Do 4dπ and 4fπ cross in FBe¹²⁺?

An electron in ℝ³ has H = −½Δ − 9/r_A − 4/r_B in atomic units, with A and B fixed R apart. In ξ = (r_A+r_B)/R and η = (r_B−r_A)/R, the level 4dπ has axial angular momentum m = 1, one node in ξ and one node in η, and 4fπ has m = 1, no node in ξ and 2 nodes in η (the names are those of the united atom). Are their energies E(R) ever equal?

Bounds are rounded outwards (lower ones down, upper ones up). The column "apart by at least" and the percentage come from the printed bounds.

4dπ starts from charge 13's 4d as −169/32 − 0.9054R². 3pπ and 4dπ never cross, so at large R they end at −9/2 (n = 3 on A) and −81/32 (n = 4 on A), 4dπ with parabolic numbers n₁ = 1, n₂ = 1. There it is about −81/32 − 4/R.
4fπ starts from charge 13's 4f as −169/32 − 0.4527R². 2pπ, 3dπ and 4fπ never cross, so at large R they end at −81/8 (n = 2 on A), −9/2 (n = 3 on A) and −81/32 (n = 4 on A), 4fπ with parabolic numbers n₁ = 0, n₂ = 2. There it is about −81/32 − 4/R − 16/(3R²).
These series put 4dπ lower at small R and 4fπ lower at large R.

With E = −2p²/R², 2r_Ar_B(H−E) is the sum of X = −∂(ξ²−1)∂ + 1/(ξ²−1) + p²(ξ²−1) − 13Rξ on ξ > 1 and Y = −∂(1−η²)∂ + 1/(1−η²) + p²(1−η²) − 5Rη on |η| < 1. 4dπ pairs X's second eigenvalue α with Y's second β, and 4fπ the lowest with the third. As α + β grows with p and vanishes at the level, a level is above a trial energy exactly when its α + β > 0 there. On Laguerre and Legendre series, X and Y are diagonal plus a sum of squares. Dropping the squares beyond a cut gives exact floors under α and β, and zeroing the coefficients beyond it gives ceilings.
At R = 0.3 and p = 0.4897, 4dπ has α ≤ −6.178 and β ≤ 6.165, so α + β ≤ −0.013; 4fπ has α ≥ −12.13 and β ≥ 12.14, so α + β ≥ 0.01. So 4dπ < −2(0.4897/0.3)² < 4fπ.
At R = 0.5 and p = 0.82, 4dπ has α ≥ −6.41 and β ≥ 6.46, so α + β ≥ 0.05; 4fπ has α ≤ −12.44 and β ≤ 12.42, so α + β ≤ −0.02. So 4fπ < −2(0.82/0.5)² < 4dπ.
Hence they cross between 0.3 and 0.5. At 0.5, cuts at N Laguerre and L Legendre terms give:
N | L | 4fπ | 4dπ | apart by at least | time
3 | 4 | [−5.55, −5.38] | [−5.36, −5.32] | 0.02 | 6 ms
3 | 6 | [−5.397, −5.391] | [−5.353, −5.323] | 0.038 | 6 ms
4 | 6 | [−5.3943, −5.3941] | [−5.3480, −5.3473] | 0.0461 | 6 ms

Bisecting [0.3, 0.5], with cuts that enclose each level to 1/30 of their difference before rounding:
R | 4dπ | 4fπ | lower | N, L (each the larger of the two levels')
0.4 | [−5.3512, −5.3511] | [−5.3540, −5.3538] | 4fπ | 6, 6
0.35 | [−5.3457, −5.3455] | [−5.3370, −5.3368] | 4dπ | 5, 6
0.38 | [−5.3495, −5.3494] | [−5.3469, −5.3468] | 4dπ | 6, 6
0.39 | [−5.350362, −5.350361] | [−5.350303, −5.350302] | 4dπ | 8, 7
0.395 | [−5.3508, −5.3507] | [−5.3521, −5.3520] | 4fπ | 6, 6
0.392 | [−5.35053, −5.35051] | [−5.35103, −5.35100] | 4fπ | 6, 6
0.391 | [−5.35045, −5.35044] | [−5.35066, −5.35065] | 4fπ | 7, 7
A crossing lies in [0.39, 0.391], a range of 0.26%. The product RE falls as R grows, by the virial theorem, so the energy there is between 0.391×(−5.3505)/0.39 ≥ −5.365 and 0.39×(−5.3503)/0.391 ≤ −5.336, using long cuts for 4dπ's floor at 0.391 and its ceiling at 0.39.

There, uncertified, 4dπ has kinetic energy 5.38, ⟨ξ⟩ = 4.14 and ⟨η⟩ = −0.04 in its eigenfunctions of X and Y, and 4fπ has 5.49, 5.46 and −0.03, so the slopes differ by 0.11/0.390 ≈ 0.28. Both have m = 1, yet the non-crossing rule fails, because α is a further conserved quantity: about −6.28 for 4dπ and −12.2 for 4fπ.

Since RE falls, on a stretch [x, y] the difference 4dπ − 4fπ is at least (y × 4dπ's floor at y − x × 4fπ's ceiling at x)/y:
on [0.924, 1], (0.924×5.62 − 1×5.08)/1 ≥ 0.112;
on [0.866, 0.924], (0.866×5.59 − 0.924×5.14)/0.924 ≥ 0.0991;
on [0.82, 0.866], (0.82×5.56 − 0.866×5.18)/0.866 ≥ 0.0846;
on [0.782, 0.82], (0.782×5.54 − 0.82×5.21)/0.82 ≥ 0.0732;
on [0.75, 0.782], (0.75×5.52 − 0.782×5.24)/0.782 ≥ 0.0541;
on [0.723, 0.75], (0.723×5.5 − 0.75×5.26)/0.75 ≥ 0.0420;
on [0.7, 0.723], (0.7×5.49 − 0.723×5.27)/0.723 ≥ 0.0453;
on [0.5, 0.5006], (0.5×5.394 − 0.5006×5.348)/0.5006 ≥ 0.0395.
With 24 more such stretches, not shown, that excludes a crossing from 0.5 to 1.